Bazley's bounds for two electrons on a 4-sphere

Two electrons on the surface of a 4-sphere in ℝ⁵ have H = −½(∇₁² + ∇₂²) + V, with V = 1/r along the chord r, for unit radius. For a radius of 1 bohr the energy is E hartree. E is the second level of symmetry ¹P°, whose states are functions of r times z₁ + z₂.

Bounds are rounded outwards (lower ones down, upper ones up). Gaps and other percentages come from the printed numbers.

Write the state as f(r) times the free state with orbital momenta 0 and 1. On f, H = 2 + K + V, and means ⟨…⟩ have the weight r³(4 − r²)² on [0, 2]. Here Krᵏ = ¼k(k + 8) rᵏ − k(k + 2) rᵏ⁻², so Kr² = −8 + 5r² and Kr⁴ = −24r² + 12r⁴. ⟨Krᵏ⟩ = 0 and ⟨r⟩ = 128/105 give ⟨r⁻¹⟩ = 32/35, ⟨r²⟩ = 8/5, ⟨r³⟩ = 512/231, ⟨r⁴⟩ = 16/5, ⟨r⁵⟩ = 2048/429, ⟨r⁶⟩ = 256/35, ⟨r⁷⟩ = 8192/715, ⟨r⁸⟩ = 128/7 and ⟨r⁹⟩ = 32768/1105.

K has eigenfunctions f₀ = 1, f₁ = 1 − (5/8)r² and f₂ = 1 − (3/2)r² + (7/16)r⁴, at 0, 5 and 12, and ⟨f₁²⟩ = ⟨1 − (5/4)r² + (25/64)r⁴⟩ = 1 − 2 + 5/4 = 1/4 and ⟨f₂²⟩ = ⟨1 − 3r² + (25/8)r⁴ − (21/16)r⁶ + (49/256)r⁸⟩ = 1 − 24/5 + 10 − 48/5 + 7/2 = 1/10. If P projects on the first n, Schwarz's inequality gives Bazley's V ≥ P(PV⁻¹P)⁻¹P. K plus this smaller operator is an n × n matrix with all other levels untouched, so its levels are lower bounds. V⁻¹ = r needs
⟨f₀|r|f₀⟩ = ⟨r⟩ = 128/105
⟨f₀|r|f₁⟩ = ⟨r − (5/8)r³⟩ = 128/105 − 320/231 = −64/385
⟨f₁|r|f₁⟩ = ⟨r − (5/4)r³ + (25/64)r⁵⟩ = 128/105 − 640/231 + 800/429 = 224/715
⟨f₀|r|f₂⟩ = ⟨r − (3/2)r³ + (7/16)r⁵⟩ = 128/105 − 256/77 + 896/429 = −256/15015
⟨f₁|r|f₂⟩ = ⟨r − (17/8)r³ + (11/8)r⁵ − (35/128)r⁷⟩ = 128/105 − 1088/231 + 256/39 − 448/143 = −128/2145
⟨f₂|r|f₂⟩ = ⟨r − 3r³ + (25/8)r⁵ − (21/16)r⁷ + (49/256)r⁹⟩ = 128/105 − 512/77 + 6400/429 − 10752/715 + 6272/1105 = 1536/12155.
Normalized, V⁻¹ ≈ [[1.219, −0.3325, −0.05392], [−0.3325, 1.253, −0.3774], [−0.05392, −0.3774, 1.264]], which is inverted before rounding.
For n = 2, inverting and adding K gives [[0.884, 0.235], [0.235, 5.860]], with second eigenvalue 3.372 + √(2.488² + 0.235²) ≈ 5.871 < 12, so E − 2 ≥ 5.871.
For n = 3, inverting and adding K gives [[0.9007, 0.2753, 0.1207], [0.2753, 5.9610, 0.2988], [0.1207, 0.2988, 12.8857]], with second eigenvalue 5.963 < 21, so E − 2 ≥ 5.962.

From above, ⟨1/r − (5/8)r⟩ = 32/35 − 16/21 = 16/105 and ⟨1/r − (5/4)r + (25/64)r³⟩ = 32/35 − 32/21 + 200/231 = 296/1155 give the Ritz matrix [[0.914, 0.305], [0.305, 6.025]], with second eigenvalue 3.4695 + √(2.5555² + 0.305²) ≈ 6.043. Here are the bounds on E − 2, with gaps relative to V's shift of this level, about 1.01.
n | lower | upper | gap
2 | 5.871 | 6.044 | 17%
3 | 5.962 | 6.018 | 5.5%
4 | 5.988 | 6.014 | 2.6%
8 | 6.0080 | 6.0124 | 0.44%
16 | 6.01153 | 6.01218 | 0.064%
32 | 6.012073 | 6.012164 | 0.0090%
The last step divides the gap by 0.064/0.0090 ≈ 7.1 ≈ 2^2.8, and 99% of the rest is the lower bound's, measured from the middle of the final enclosure. Even functions miss the cusp f′(0)/f(0) = 1/3. Inner projections and Rayleigh–Ritz on 6 powers of r, odd ones included (20 ms), give 6.012162760 ≤ E − 2 ≤ 6.012162792. Altogether 8.012162760 ≤ E ≤ 8.012162792.